Two qubits with Heisenberg exchange, and one mode with transverse coupling

With Pauli matrices X, Y, Z and an untruncated oscillator a, in units of a's quantum,
H = Z₁ + Z₂ + 0.25(X₁X₂ + Y₁Y₂ + Z₁Z₂) + a†a + (X₁ − X₂)(a + a†).
Bound the ground energy E from below, by sums of squares and by constraints on the ground state's moments.

Bounds are rounded outwards (lower ones down, upper ones up). Gaps and percentages come from the printed numbers, unless stated otherwise.

H is real and commutes with Z₁Z₂(−1)^(a†a) and the relabelling (2 → 1, 1 → 2, a → −a). A Ritz state with up to 20 quanta gives E ≤ −4.498496, which is S ≈ 2.75 below the uncoupled level at −1.750. Dropping the square A†A with A = X₁ − X₂ + a leaves −2 + Z₁ + Z₂ + 2.25X₁X₂ + 0.25(Y₁Y₂ + Z₁Z₂), so E ≥ −4.7500, a gap of 0.091 S.

Any other squares A†A may be dropped too, if what remains acts on the qubits alone. Letting A combine a, a† and qubit operators of the same symmetry gives −4.5184, closing 92% of that gap. Further terms in A, the best pair first, with the runners-up in brackets:
Y₁Y₂a and Y₁Y₂a†: −4.5160, 93% closed (in their place, the pair with Z₁Z₂a would reach about −4.5163 and that with X₁X₂a −4.5183).
X₁X₂a and X₁X₂a†: −4.5047, 98% closed (in their place, the pair with Z₁Z₂a would reach about −4.5047 and that with (Z₁a + Z₂a) −4.5160).
(i(X₁Y₂a + Y₁X₂a)) and (i(X₁Y₂a† + Y₁X₂a†)): −4.5003, 99% closed (in their place, the pair with (Z₁a + Z₂a) would reach about −4.5003 and that with Z₁Z₂a −4.5047).

Pruned and rounded, such a certificate is H = R + Σ Qᵢⱼvᵢ†vⱼ, with Q positive semidefinite and given by its lower triangle:
v = (X₁ − X₂, i(Y₁ − Y₂), X₁Z₂ − Z₁X₂, i(Y₁Z₂ − Z₁Y₂), a, a†, Y₁Y₂a),
Q = [0.5; −0.208, 0.326; 0.119, −0.289, 0.285; −0.071, 0.138, −0.035, 0.547; 0.419, −0.04, −0.037, −0.011, 0.429; 0.048, −0.09, 0.084, −0.025, 0, 0.026; −0.014, 0.05, 0.047, 0.533, 0, 0, 0.545].
Expanding reproduces H's terms with oscillators, here up to adjoints and relabelling:
X₁a: 0.419 + 0.048 + 0.533 = 1
a†a: 0.429 + 0.026 + 0.545 = 1
iY₁a: 0.04 − 0.09 + 0.05 = 0
X₁Z₂a: −0.037 + 0.084 − 0.047 = 0
iY₁Z₂a: 0.014 + 0.011 − 0.025 = 0
What remains is R = −3.342 + 1.188(X₁X₂ + Y₁Y₂) − 1.19Z₁Z₂, whose lowest eigenvalue gives E ≥ −4.532. This short version closes 87% of the first gap.

Allowing every A that is linear in the oscillator is the same as minimizing ⟨H⟩ over moments of degree 2 with all ⟨A†A⟩ ≥ 0, and gives −4.5003. An eigenstate also has ⟨[H, O]⟩ = 0, which that optimum violates. Of the most violated cases, these four gain most, with shares from unrounded bounds:
[H, X₁a] = −1 + X₁X₂ − X₁a + 2iY₁a + 0.5i(Y₁Z₂a − Z₁Y₂a) has the mean 0.012. Imposed alone, it closes 5.4% of what is left.
[H, iY₁Z₂a] = −Y₁Y₂ − Z₁Z₂ + 0.5(X₁a − X₂a) + 2X₁Z₂a − iY₁Z₂a − 2(Y₁Y₂a² + Y₁Y₂a†a + Z₁Z₂a² + Z₁Z₂a†a) has the mean 0.021. Imposed alone, it closes under 1% of what is left.
[H, iY₁a] = −Z₁ + iY₁X₂ + 2X₁a − iY₁a + 0.5(X₁Z₂a − Z₁X₂a) − 2(Z₁a² + Z₁a†a) has the mean 0.034. Imposed alone, it closes under 1% of what is left.
[H, X₁X₂a²] = 2(X₁a − X₂a) − 2X₁X₂a² + 2i(X₁Y₂a² + Y₁X₂a²) has the mean −0.14. Imposed alone, it closes under 1% of what is left.
A ground state has ⟨O†[H, O]⟩ ≥ 0 as well, since O cannot lower its energy. One case limits the fourth moment:
O = a²: ⟨2(X₁a†²a − X₂a†²a) + 2a†²a²⟩ ≤ 0.

In the table O runs over the products whose commutator fits the degree, and ⟨Oᵢ†[H, Oⱼ]⟩ is a positive matrix.
constraints | moments | lower bound | gap/S | time
degree 2: squares | 19 | −4.5003 | 6.6e-4 | 20 ms
and [H, O] | 19 | −4.5001 | 5.8e-4 | 10 ms
and O†[H, O] | 19 | −4.5001 | 5.8e-4 | 40 ms
degree 4: squares alone | 44 | −4.5003 | 6.6e-4 | 40 ms
and O†[H, O] for O = a² | 44 | −4.4998 | 4.7e-4 | 40 ms
and [H, O] | 44 | −4.49900 | 1.8e-4 | 40 ms
and O†[H, O] | 44 | −4.498594* | 3.6e-5 | 0.1 s
*Proved, but the solver was too inaccurate to tell whether these constraints give more.
Squares of degree 4 alone gain nothing, as their quartic terms cannot cancel. The solver's residuals are bounded with the ground state's ‖aᵏψ‖ ≤ 2ᵏ, which follows from taking those powers for O. Maximizing ⟨H⟩ under the last row's constraints gives E ≤ −4.49822 with no trial state.

With ⟨H⟩ held below the Ritz bound, the sixth row encloses these moments of the equal mixture of ground states:
moment | first row's optimum (uncertified) | proved
⟨Z₁⟩ | −0.232 | [−0.237, −0.232]
⟨X₁X₂⟩ | −0.938 | [−0.940, −0.935]
⟨Y₁Y₂⟩ | −0.067 | [−0.062, −0.058]
⟨Z₁Z₂⟩ | −0.005 | [−0.001, 0.006]
⟨X₁a⟩ | −1.884 | [−1.886, −1.876]
⟨a²⟩ | 3.768 | [3.75, 3.78]
⟨a†a⟩ | 3.751 | [3.72, 3.76]